Moment hierarchy for the spin-1 Heisenberg model on a six-coordinated hexagonal net, J = (0.6, −1, 0.5)

Spins 1 sit on an infinite six-coordinated hexagonal net. Its 3D cell has six sites (A1 to A6), and A5(0,0,−1) is A5 shifted by (0,0,−1) cells. Each cell's 18 bonds form three symmetry classes:
class 1, J₁ = 0.6: A1–A3, A1–A5(0,0,−1), A2–A4, A2–A6, A3–A5, A4–A6(0,0,−1) (making chains)
class 2, J₂ = −1: A1–A1(1,1,0), A2–A2(1,0,0), A3–A3(0,1,0), A4–A4(0,1,0), A5–A5(1,0,0), A6–A6(1,1,0) (making chains)
class 3, J₃ = 0.5: A1–A2, A1–A4(−1,0,0), A2–A3(0,−1,0), A3–A6(−1,0,0), A4–A5(0,−1,−1), A5–A6 (making chains)
H = Σ J Sᵢ·Sⱼ counts each bond once, with ħ = 1. Bound the ground-state energy per site, e.

Bounds and proved ranges are rounded outwards (lower ends down, upper ends up). Gaps and percentages come from the printed numbers.

Let c₁, c₂, c₃ be the means of ⟨S·S⟩ over each class. Then e = 0.6 c₁ − c₂ + 0.5 c₃. Adding angular momenta shows −c₂ ≥ −1 on a bond, 2c₁ + c₃ ≥ −4 on a three-arm star (A1, A2, A3, A5(0,0,−1)) and 2c₁ + 2c₃ ≥ −5 on a four-arm star (A1, A2, A3, A4(−1,0,0), A5(0,0,−1)). Multiplying by 1, 0.1 and 0.2 and summing gives e ≥ −2.4000.

Any state bounds e from above. These repeat a unit along the given cell vectors, perhaps with commuting or disjoint gates on top, so that interval arithmetic can evaluate them on the infinite lattice.
optimized unit | repeated by | e ≤
18 unentangled spins | (1,0,0) (0,1,0) (0,0,3) | −1.6506
18 spins with 54 commuting gates exp(−iθSᶻSᶻ), one a bond, in local axes | (1,0,0) (0,1,0) (0,0,3) | −1.7185
one 10-site and one 8-site cluster | (1,0,0) (0,1,0) (0,0,3) | −1.6992
one 10-site and one 8-site cluster joined by four 3-site and three 2-site gates | (1,0,0) (0,1,0) (0,0,3) | −1.7166

The matrix ⟨P†Q⟩ over any list of operators is positive semidefinite in every state. A ground state averaged over symmetries keeps its energy, so entries can be equated under translations and 6 point operations, and many vanish or coincide by spin symmetries and time reversal. Optimizing over the remaining entries, or moments, is a semidefinite program, whose dual certificate is verified in interval arithmetic. The list is centred on A1, with 1 included, and reach is the sum of an operator's sites' distances from the centre, in bonds. For example, with A1, A3, A1(1,1,0) as sites 0 to 2, the matrix's real part, summed over components, includes
P \ Q | S₀ | S₁ | S₂ | iS₀×S₁ | iS₀×S₂
S₀ | 2 | c₁ | c₂ | −c₁ | −c₂
S₁ | c₁ | 2 | ⟨S₁·S₂⟩ | c₁ | 0
S₂ | c₂ | ⟨S₁·S₂⟩ | 2 | 0 | c₂
iS₀×S₁ | −c₁ | c₁ | 0 | 4 − c₁ − ⟨(S₀·S₁)²⟩ | 2⟨S₁·S₂⟩ − Re⟨(S₀·S₁)(S₀·S₂)⟩
iS₀×S₂ | −c₂ | 0 | c₂ | 2⟨S₁·S₂⟩ − Re⟨(S₀·S₁)(S₀·S₂)⟩ | 4 − c₂ − ⟨(S₀·S₂)²⟩

rung | operators added (how many) | moments | e ≥ | relative gap to −1.7185 | uncertified c₁, c₂, c₃ | seconds
1 | Sᵢ to reach 1 (7) | 16 | −3.3626 | 96% | −1.84, 1.94, −0.63 | <0.1
2 | Sᵢ·Sⱼ on bonds to reach 1 (6) | 34 | −3.3626 | 96% | −1.84, 1.94, −0.63 | <0.1
3 | Sᵢ×Sⱼ on bonds to reach 3 (36) | 667 | −1.9391 | 13% | −1.22, 0.95, −0.52 | 0.2
4 | rank-2 SᵢSⱼ on bonds to reach 1 (6) | 667 | −1.9391 | 13% | −1.22, 0.95, −0.52 | 0.2
5 | three-spin products to reach 2 (60) | 1231 | −1.9151 | 11% | −1.20, 0.94, −0.51 | 0.7
6 | Sᵢ to reach 2 (33); Sᵢ·Sⱼ on bonds to reach 5 (151); Sᵢ×Sⱼ on bonds to reach 4 (47); rank-2 SᵢSⱼ on bonds to reach 4 (47) | 4074 | −1.8243 | 6.2% | −1.15, 0.96, −0.35 | 18
Rank 2 is the symmetric traceless part of the tensor product. Three-spin products live on connected triples, as Sᵢ(Sⱼ·Sₖ) and Sᵢ·(Sⱼ×Sₖ). The levels of a bond require −c₂ ≥ −1, but rungs 1 and 2 have −1.94 and −1.94. Rung 3 has −0.95.

Starting from rung 5's −1.9151, each group of operators is either dropped or extended by one shell, and the extensions' gains were used to choose rung 6:
operators | e ≥ if dropped | next reach (how many) | moments | e ≥ if extended
Sᵢ | −2.0602 | 2 (33) | 2077 | −1.8363
Sᵢ·Sⱼ on bonds | −1.9242 | 3 (36) | 1475 | −1.9076
Sᵢ×Sⱼ on bonds | −2.3483 | 4 (47) | 1431 | −1.9058
rank-2 SᵢSⱼ on bonds | −1.9151 | 3 (36) | 1475 | −1.9151
three-spin products | −1.9391 | not run | – | –
Dropping Sᵢ×Sⱼ on bonds costs most, 0.4332 or 220% of that rung's gap. Of the extensions that were run, that of Sᵢ gains most, 0.0788 or 40% of that rung's gap.

Rung 6 raises the −2.4000 worked out above to −1.8243, with a separate certificate that isn't printed. So −1.8243 ≤ e ≤ −1.7185, which is 0.0679 to 0.1737 below the unentangled state's −1.6506. Minimizing and maximizing a mean under rung 5 and e ≤ −1.7185 bounds it too.
symmetry-averaged mean | rung 6, uncertified | best trial state | proved range
c₁ | −1.152 | −1.088 | −1.435 to −0.475
c₂ | 0.956 | 0.957 | ≥ 0.564
c₃ | −0.354 | −0.217 | −1.081 to 0.110
S·S on A1–A4 (2 steps) | −0.200 | not run | ≥ −0.858
S·S on A1–A2(−1,0,0) (2 steps) | −0.206 | not run | −0.837 to 0.573
S·S on A1–A1(1,0,0) (3 steps) | 1.073 | not run | not run
S·S on A1–A1(0,1,0) (3 steps) | 1.054 | not run | not run

At other values of J₁, rung 5 and a state with commuting gates, its repeating unit and angles chosen afresh for each row, give these bounds, beside the rung's uncertified means:
J₁ | e ≥ | e ≤ | relative gap | c₁ | c₂ | c₃ | S·S on A1–A4
0 | −1.6139 | −1.5448 | 4.5% | 0.91 | 0.98 | −1.27 | −1.00
0.2 | −1.5291 | −1.3812 | 11% | −0.37 | 0.95 | −1.01 | 0.15
0.4 | −1.6880 | −1.4908 | 13% | −1.04 | 0.95 | −0.65 | 0.38
0.8 | −2.1619 | −1.9388 | 12% | −1.26 | 0.93 | −0.43 | 0.29
1 | −2.4185 | −2.1638 | 12% | −1.30 | 0.92 | −0.39 | 0.26
1.4 | −2.9485 | −2.6398 | 12% | −1.34 | 0.90 | −0.33 | 0.22